A particle in a polyiamond of 13 triangles

▲A ▼B ▲C ▼D ··
▼E ▲F ▼G ▲H ▼I
▲J ▼K ▲L ▼M ··

These equilateral triangles of side 1 are joined along their common edges. Bound the lowest eigenvalue λ₁ of the continuum −∇² with hard walls. Then enclose the next levels.

Bounds are rounded outwards (lower ones down, upper ones up), and the tabulated levels μ are rounded down. Gaps and ratios come from the printed bounds.

The area is 13√3/4, so Faber–Krahn gives λ₁ ≥ 3.227. Along the three lattice directions, chord lengths ℓ are at most (3, 3, 3) in F and G; (3, 3, 2) in C, E, H and K; (3, 2, 2) in A, B, L and M. Each chord costs at least π²/ℓ², |∇ψ|² is 2/3 of the three squared derivatives' sum, and no triangle, listed or not, has a smaller Σ1/ℓ² than the first, so λ₁ ≥ (2π²/3)(1/9 + 1/9 + 1/9) ≥ 2.193.

Crouzeix–Raviart functions are linear on each triangle and match only at edge midpoints. Their lowest level μ obeys μu = 16u − 4s, where s sums u over the other edges of an edge's two triangles. By Collatz–Wielandt, the largest s/u for any positive u on the 14 inner edges bounds μ from below:

edge | u | s | s/u ≤
AB | 17 | 20 + 34 = 54 | 3.177
AE | 20 | 17 + 45 = 62 | 3.100
BC | 34 | 17 + 30 + 61 = 108 | 3.177
CD | 30 | 34 + 61 = 95 | 3.167
CG | 61 | 34 + 30 + 69 + 61 = 194 | 3.181
EF | 45 | 20 + 69 + 54 = 143 | 3.178
FG | 69 | 61 + 45 + 54 + 61 = 221 | 3.203
FK | 54 | 45 + 69 + 27 + 32 = 173 | 3.204
GH | 61 | 61 + 69 + 30 + 35 = 195 | 3.197
HI | 30 | 61 + 35 = 96 | 3.200
HM | 35 | 61 + 30 + 21 = 112 | 3.200
JK | 27 | 54 + 32 = 86 | 3.186
KL | 32 | 54 + 27 + 21 = 102 | 3.188
LM | 21 | 35 + 32 = 67 | 3.191

So μ ≥ 16 − 4×173/54 = 86/27, from FK. Liu's bound 1/λ₁ ≤ 1/μ + (0.1893h)² allows for what such functions miss on triangles of side h. With h = 1 it gives λ₁ ≥ 2.858. From above, take a continuous piecewise linear ψ with these values on the lattice with h = 1/2, where dots lie on the wall:

     ·   ·   ·   ·   ·
   ·   7   9   5   ·
 ·   8  15  14   ·   ·   ·
   ·  12  19  14   5   ·
     ·  14  16  10   ·
   ·   5  10   8   ·
 ·   ·   ·   ·   ·

With Σψ² = 2107 and Σψψ′ = 4761 over neighbouring pairs, λ₁ ≤ 32(6321 − 4761)/(6321 + 4761) ≤ 4.505. On finer meshes, the same two methods give:

h | edges | μ | lower | upper | gap/upper | time
1/2 | 67 | 3.704 | 3.585 | 4.496 | 20% | 10 ms
1/4 | 290 | 3.8827 | 3.849 | 4.152 | 7.3% | 20 ms
1/8 | 1204 | 3.950 | 3.941 | 4.049 | 2.7% | 40 ms
1/16 | 4904 | 3.9764 | 3.974 | 4.014 | 1.0% | 0.4 s (also bounding λ₂ to λ₉)

The finest mesh also proves λ₂ ≥ ρ = 8.25. For a normalized trial state u of energy Λ < ρ and a field σ with div σ = −Λu, let η² = ∫|σ − ∇u|². Lehmann–Goerisch gives 1/λ₁ ≤ 1/Λ + ρη²/(Λ²(ρ − Λ)).

degree | triangles | η² | lower | upper Λ | gap/upper | time
2 | 52 | 0.0684 | 3.91 | 4.05 | 3.5% | 10 ms
4 | 52 | 0.017 | 3.972 | 4.005 | 0.82% | 20 ms
2 | 100, graded | 0.012 | 3.981 | 4.005 | 0.60% | 20 ms
4 | 148, graded | 8.0×10⁻⁵ | 3.99378 | 3.993943 | 0.0041% | 30 ms

With λ₆ ≥ 20.2 and five trial states of degree 4, the matrix form of the same bound gives:

level | Liu, h = 1/16 | lower | upper | upper over λ₁'s
2 | 8.253 | 8.26955 | 8.26960 | 2.07
3 | 11.14 | 11.2286 | 11.2299 | 2.81
4 | 15.44 | 15.4976 | 15.4981 | 3.88
5 | 15.83 | 15.9016 | 15.9026 | 3.98